Forces and potentials from energy bounds for ¹A₁, ³B₂ and ¹B₂ in Li₂H⁵⁺ (isosceles triangle with apex angle 120°, R = 1 bohr)

Two electrons move in the continuum around fixed nuclei: Li(1) and Li(2) are each a distance R from H, at an angle of 120°, where R = 1. In atomic units Ĥ = h₁ + h₂ + 1/r₁₂, with h = −∇²/2 − 3/r_Li(1) − 1/r_H − 3/r_Li(2). Energies omit the nuclear repulsion, 2·3/1 + 9/1.732 ≈ 11.196. The point group is C2v, with Li(1) at (0, 0.87, −0.07), H at (0, 0, 0.43) and Li(2) at (0, −0.87, −0.07). In each of the sectors ¹A₁ (totally symmetric), ³B₂ (transforming like y) and ¹B₂, the levels are E₀ ≤ E₁ ≤ …, with each multiplet counted once. What does an enclosure of E₀ prove about the exact state?

Bounds are rounded outwards (lower ones and ρ down, upper ones up), and the factor 2λ + 2c − s is rounded up. Relative widths come from the printed numbers.

Certified lower bounds on the levels of h include −7.569 (1a₁), −7.051 (1b₂), −4.245 (2a₁) and −3.607 (3a₁). Their sums bound the levels of Ĥ, as the repulsion is positive. Bazley's projection, 1/r₁₂ ≥ (Q r₁₂ Q)⁻¹ with Q spanned by the pairs of 40 orbitals, restores part of it:

sector | some low configurations without repulsion | Bazley's E₀ ≥ | Bazley's E₁ ≥
¹A₁ | (1a₁)² −15.138, (1b₂)² −14.102, 1a₁ 2a₁ −11.814 | −14.202 | −12.804
³B₂ | 1a₁ 1b₂ −14.620, 1b₂ 2a₁ −11.296, 1b₂ 3a₁ −10.658 | −13.987 | −10.523
¹B₂ | 1a₁ 1b₂ −14.620, 1b₂ 2a₁ −11.296, 1b₂ 3a₁ −10.658 | −13.043 | −10.387

A normalized ψ of K correlated Gaussians has λ = ⟨Ĥ⟩ and r = (Ĥ − λ)ψ. Even with half its kinetic energy, h is certified to stay above −13.1. So with T the electrons' kinetic energy and any s > 0, Ĥ + c ≥ (T + s)/2 for c = 26.2 + s/2. Given ρ ≤ E₁ and μ ≥ ⟨r|(Ĥ + c)⁻¹|r⟩, the weighted Temple inequality bounds λ − E₀ by ε = μ(ρ + c)/(ρ − λ). Where Bazley's bound on E₀ is closer, ε is the distance to that. The part χ of ψ orthogonal to the exact state lies above ρ and has ⟨χ|Ĥ − E₀|χ⟩ ≤ ε, so ‖χ‖² ≤ b = ε/(ρ − λ) and ⟨χ|T|χ⟩ ≤ τ = 2ε + (2λ + 2c − s)b. By hydrogen's inequality ⟨χ|1/r|χ⟩ ≤ ‖χ‖‖∇χ‖, its 1/r₁₂ is at most √(bτ), and its Σ1/r over both electrons twice that. For an operator A ≥ 0, √⟨A⟩ obeys the triangle inequality, so the exact mean lies between the two values (√⟨ψ|A|ψ⟩ ± √⟨χ|A|χ⟩)², once the larger is divided by 1 − b. Each step is rounded outwards, with μ covering the rounding of λ, and each ± has one more unit in its last digit for the rounding of the root before it.

¹A₁ has ρ = −12.804, s = 5 and c = 28.7. Some smaller bases give:

K | λ | μ | ε | b | τ | √(T in ψ) ± √τ | exact T
32 | −14.1757 | 0.00179 | 0.0208 | 0.0152 | 0.408 | 2.824 ± 0.640 | [4.7, 12.2]
64 | −14.17640 | 0.000171 | 0.00199 | 0.00146 | 0.0391 | 2.824 ± 0.199 | [6.8, 9.2]
128 | −14.176464 | 1.66×10⁻⁵ | 0.000193 | 0.000141 | 0.00378 | 2.8242 ± 0.0616 | [7.63, 8.33]

At K = 256 (92 s), λ = −14.1764697 and μ = 2.74×10⁻⁶. Rounding up, ε = 0.0000318, b = 0.0000318/1.3724697 = 2.32×10⁻⁵, τ = 2·0.0000318 + 24.05·2.32×10⁻⁵ = 0.000622 and √(bτ) = 0.000121.

A | mean in ψ | its root ± √(bound in χ) | exact mean | relative width
T | 7.97596 | 2.8242 ± 0.0251 | [7.83, 8.12] | 3.6%
1/r₁₂ | 0.77848 | 0.8823 ± 0.0111 | [0.758, 0.799] | 5.3%
Σ1/r_Li(1) | 3.43521 | 1.8534 ± 0.0157 | [3.37, 3.50] | 3.8%
Σ1/r_H | 2.31964 | 1.5230 ± 0.0157 | [2.271, 2.368] | 4.2%

³B₂ has ρ = −10.523, s = 5 and c = 28.7. Some smaller bases give:

K | λ | μ | ε | b | τ | √(T in ψ) ± √τ | exact T
32 | −13.97572 | 0.000603 | 0.00318 | 0.000922 | 0.0290 | 3.015 ± 0.172 | [8.0, 10.2]
64 | −13.975939 | 5.85×10⁻⁵ | 0.000308 | 8.92×10⁻⁵ | 0.00280 | 3.0148 ± 0.0531 | [8.77, 9.42]
128 | −13.9759587 | 6.66×10⁻⁶ | 0.0000351 | 1.02×10⁻⁵ | 0.000320 | 3.0148 ± 0.0180 | [8.98, 9.20]

At K = 256 (90 s), λ = −13.97596055 and μ = 1.80×10⁻⁶. Rounding up, ε = 0.00000948, b = 0.00000948/3.45296055 = 2.75×10⁻⁶, τ = 2·0.00000948 + 24.45·2.75×10⁻⁶ = 8.62×10⁻⁵ and √(bτ) = 1.54×10⁻⁵.

A | mean in ψ | its root ± √(bound in χ) | exact mean | relative width
T | 9.089195 | 3.01483 ± 0.00930 | [9.03, 9.15] | 1.3%
1/r₁₂ | 0.626528 | 0.79154 ± 0.00394 | [0.620, 0.633] | 2.1%
Σ1/r_Li(1) | 3.586756 | 1.89387 ± 0.00556 | [3.565, 3.608] | 1.2%
Σ1/r_H | 2.171150 | 1.47348 ± 0.00556 | [2.154, 2.188] | 1.6%

¹B₂ has ρ = −10.387, s = 5 and c = 28.7. Some smaller bases give:

K | λ | μ | ε | b | τ | √(T in ψ) ± √τ | exact T
32 | −12.9150 | 0.00161 | 0.0117 | 0.00463 | 0.147 | 2.757 ± 0.385 | [5.6, 10.0]
64 | −12.91567 | 0.000171 | 0.00124 | 0.000491 | 0.0156 | 2.757 ± 0.126 | [6.9, 8.4]
128 | −12.915734 | 1.89×10⁻⁵ | 0.000137 | 5.42×10⁻⁵ | 0.00172 | 2.7572 ± 0.0416 | [7.37, 7.84]

At K = 256 (86 s), λ = −12.9157409 and μ = 2.84×10⁻⁶. Rounding up, ε = 0.0000206, b = 0.0000206/2.5287409 = 8.15×10⁻⁶, τ = 2·0.0000206 + 26.57·8.15×10⁻⁶ = 0.000258 and √(bτ) = 4.59×10⁻⁵.

A | mean in ψ | its root ± √(bound in χ) | exact mean | relative width
T | 7.60220 | 2.7572 ± 0.0162 | [7.51, 7.70] | 2.5%
1/r₁₂ | 1.551734 | 1.24569 ± 0.00679 | [1.534, 1.569] | 2.3%
Σ1/r_Li(1) | 3.297226 | 1.81583 ± 0.00960 | [3.262, 3.333] | 2.2%
Σ1/r_H | 2.286322 | 1.51206 ± 0.00960 | [2.257, 2.316] | 2.6%

The total energy E is E₀ ∈ [λ − ε, λ] plus the centres' own [11.1961, 11.1962]. The virial theorem gives the force on a uniform stretch, −R dE/dR = E + ⟨T⟩:

state | E | E + ⟨T⟩ | dE/dR | the frame tends to
¹A₁ | [−2.9805, −2.9802] | [4.8495, 5.1398] | [−5.14, −4.84] | expand
³B₂ | [−2.7799, −2.7797] | [6.2501, 6.3703] | [−6.38, −6.25] | expand
¹B₂ | [−1.7197, −1.7195] | [5.7903, 5.9805] | [−5.99, −5.79] | expand

The exact means are ordered (with overlapping ones in braces) as follows.
T: ¹B₂ < ¹A₁ < ³B₂
1/r₁₂: ³B₂ < ¹A₁ < ¹B₂
Σ1/r_Li(1): ¹B₂ < ¹A₁ < ³B₂
Σ1/r_H: ³B₂ < {¹B₂, ¹A₁}